A sum of squares for the transverse-field Ising model on a square

Each site has a spin ½ with Pauli matrices X, Y, Z, and a string is a product of these. Enclose the lowest eigenvalue E₀ of
  (a) H = 3Z₁Z₂ + 3Z₁Z₄ + 3Z₂Z₃ + 3Z₃Z₄ − 4X₁ − 4X₂ − 4X₃ − 4X₄
  (b) H = 2Z₁Z₂ + Z₁Z₄ + Z₂Z₃ + 2Z₃Z₄ − 2X₁ − 2X₂ − X₃ − 2X₄

Bounds are rounded outwards (lower ones down, upper ones up). Unless stated otherwise, percentages come from the rounded numbers as printed.

(a) Giving each term its own lowest eigenvalue, E₀ ≥ −28. The aim is to write the energy as a constant plus squares A†A, whose means cannot be negative. H is unchanged by the site permutations (1 2 3 4) and (1 3). Average the ground state over the group that these generate, and write ≃ between operators that then have equal means. Then H ≃ 12Z₁Z₂ − 16X₁. In A†A, two strings with real coefficients leave a cross term only if they commute, and a relative factor i reverses that. Take
  A₁ = 3 − Z₂Z₃ + 9Z₃Z₄ − 7iZ₃Y₄ + 3Z₁Z₃
    A₁†A₁ = 149 − 6Z₂Z₃ + 54Z₃Z₄ + 18Z₁Z₃ − 18Z₂Z₄ − 6Z₁Z₂ − 126X₄ + 54Z₁Z₄ ≃ 149 + 96Z₁Z₂ − 126X₁
Let W = A₁†A₁, and compare it with the energy term by term:
operator | coefficient in W | in 8H
Z₁Z₂ | 96 | 96
X₁ | −126 | −128
1 | 149 | 0
So 8H ≃ W − 149 − 2X₁. As ⟨W⟩ ≥ 0 and no string's mean exceeds 1 in size, E₀ ≥ (−149 − 2)/8 = −151/8 = −18.875.

For an upper bound, start from the state with X₁ = X₂ = X₃ = X₄ = 1. With c = cos θ and s = sin θ, U = exp(iθG/2) has U†PU = cP + i·sPG if P anticommutes with G. Apply U in turn for
  G = Z₂Y₃, c₁ = 12/13, s₁ = −5/13
  G = Z₃Y₄, c₂ = 12/13, s₂ = −5/13
  G = Y₁Z₄, c₃ = 12/13, s₃ = −5/13
  G = Z₁Y₂, c₄ = 24/25, s₄ = −7/25
Only products of the fixed strings have nonzero means in the starting state, so ⟨Z₁Z₂⟩ = s₁s₂s₃c₄ + c₁s₄ = −17196/54925, ⟨Z₁Z₄⟩ = s₃ = −5/13, ⟨Z₂Z₃⟩ = s₁c₄ + c₁s₂s₃s₄ = −4476/10985, ⟨Z₃Z₄⟩ = s₂ = −5/13, ⟨X₁⟩ = c₃c₄ = 288/325, ⟨X₂⟩ = c₁c₄ − s₁s₂s₃s₄ = 47797/54925, ⟨X₃⟩ = c₁c₂ = 144/169, ⟨X₄⟩ = c₂c₃ = 144/169. This gives ⟨H⟩ = 3·(−17196/54925) + 3·(−5/13) + 3·(−4476/10985) + 3·(−5/13) − 4·(288/325) − 4·(47797/54925) − 4·(144/169) − 4·(144/169) ≤ −18.3114.

Hence −18.875 ≤ E₀ ≤ −18.3114, a gap of 3.1% of the trial energy's depth below the spectrum's mean (at 0). Numerically (uncertified) E₀ ≈ −18.6242, so the upper bound has 56% of the slack.

(b) Term by term, E₀ ≥ −13. Take
  A₁ = Z₁Z₂ − 4Z₁Z₄ + 3iZ₁Y₄ − 2Z₁Z₃
    A₁†A₁ = 30 − 8Z₂Z₄ − 4Z₂Z₃ − 24X₄ + 16Z₃Z₄
  A₂ = 3 − 3X₃ + 2iY₃Z₄
    A₂†A₂ = 22 − 18X₃ + 12Z₃Z₄
  A₃ = 2 − 3X₂ + iY₁Z₂ + 2iY₂Z₃
    A₃†A₃ = 18 − 12X₂ − 6Y₁Y₂ + 12Z₂Z₃
  A₄ = 3Z₁ + 2Z₂ + Z₄ − 2iY₁ − iY₂
    A₄†A₄ = 19 + 12Z₁Z₂ + 6Z₁Z₄ − 12X₁ + 4Z₂Z₄ − 4X₂ + 4Y₁Y₂
Let W = 3A₁†A₁ + 2A₂†A₂ + 4A₃†A₃ + 6A₄†A₄:
operator | in W | in 36H
Z₁Z₂ | 6·12 = 72 | 72
Z₁Z₄ | 6·6 = 36 | 36
Z₂Z₃ | 3·(−4) + 4·12 = 36 | 36
Z₃Z₄ | 3·16 + 2·12 = 72 | 72
X₁ | 6·(−12) = −72 | −72
X₂ | 4·(−12) + 6·(−4) = −72 | −72
X₃ | 2·(−18) = −36 | −36
X₄ | 3·(−24) = −72 | −72
Z₂Z₄ | 3·(−8) + 6·4 = 0 | 0
Y₁Y₂ | 4·(−6) + 6·4 = 0 | 0
1 | 3·30 + 2·22 + 4·18 + 6·19 = 320 | 0
So 36H = W − 320. As ⟨W⟩ ≥ 0, E₀ ≥ −80/9 ≥ −8.8889.

For an upper bound, start from the state with X₁ = X₂ = X₃ = X₄ = 1. Apply U in turn for
  G = Z₃Y₄, c₁ = 4/5, s₁ = −3/5
  G = Z₁Y₂, c₂ = 15/17, s₂ = −8/17
  G = Y₂Z₃, c₃ = 24/25, s₃ = −7/25
  G = Y₁Z₄, c₄ = 24/25, s₄ = −7/25
Then ⟨Z₁Z₂⟩ = s₂c₃c₄ + s₁s₃s₄ = −25539/53125, ⟨Z₁Z₄⟩ = c₂s₄ = −21/85, ⟨Z₂Z₃⟩ = c₂s₃ = −21/85, ⟨Z₃Z₄⟩ = s₁ = −3/5, ⟨X₁⟩ = c₂c₄ = 72/85, ⟨X₂⟩ = c₂c₃ = 72/85, ⟨X₃⟩ = c₁c₃ = 96/125, ⟨X₄⟩ = c₁c₄ = 96/125. This gives ⟨H⟩ = 2·(−25539/53125) − 21/85 − 21/85 + 2·(−3/5) − 2·(72/85) − 2·(72/85) − 96/125 − 2·(96/125) ≤ −8.3478.

Hence −8.8889 ≤ E₀ ≤ −8.3478, a gap of 6.5% of the trial energy's depth below the spectrum's mean (at 0). Numerically E₀ ≈ −8.6162, so the lower bound has 50% of the slack. Of the unrounded lower bound's slack in the ground state, in shares rounded to add up, the squares in turn hold 21%, 40%, 19%, 20%.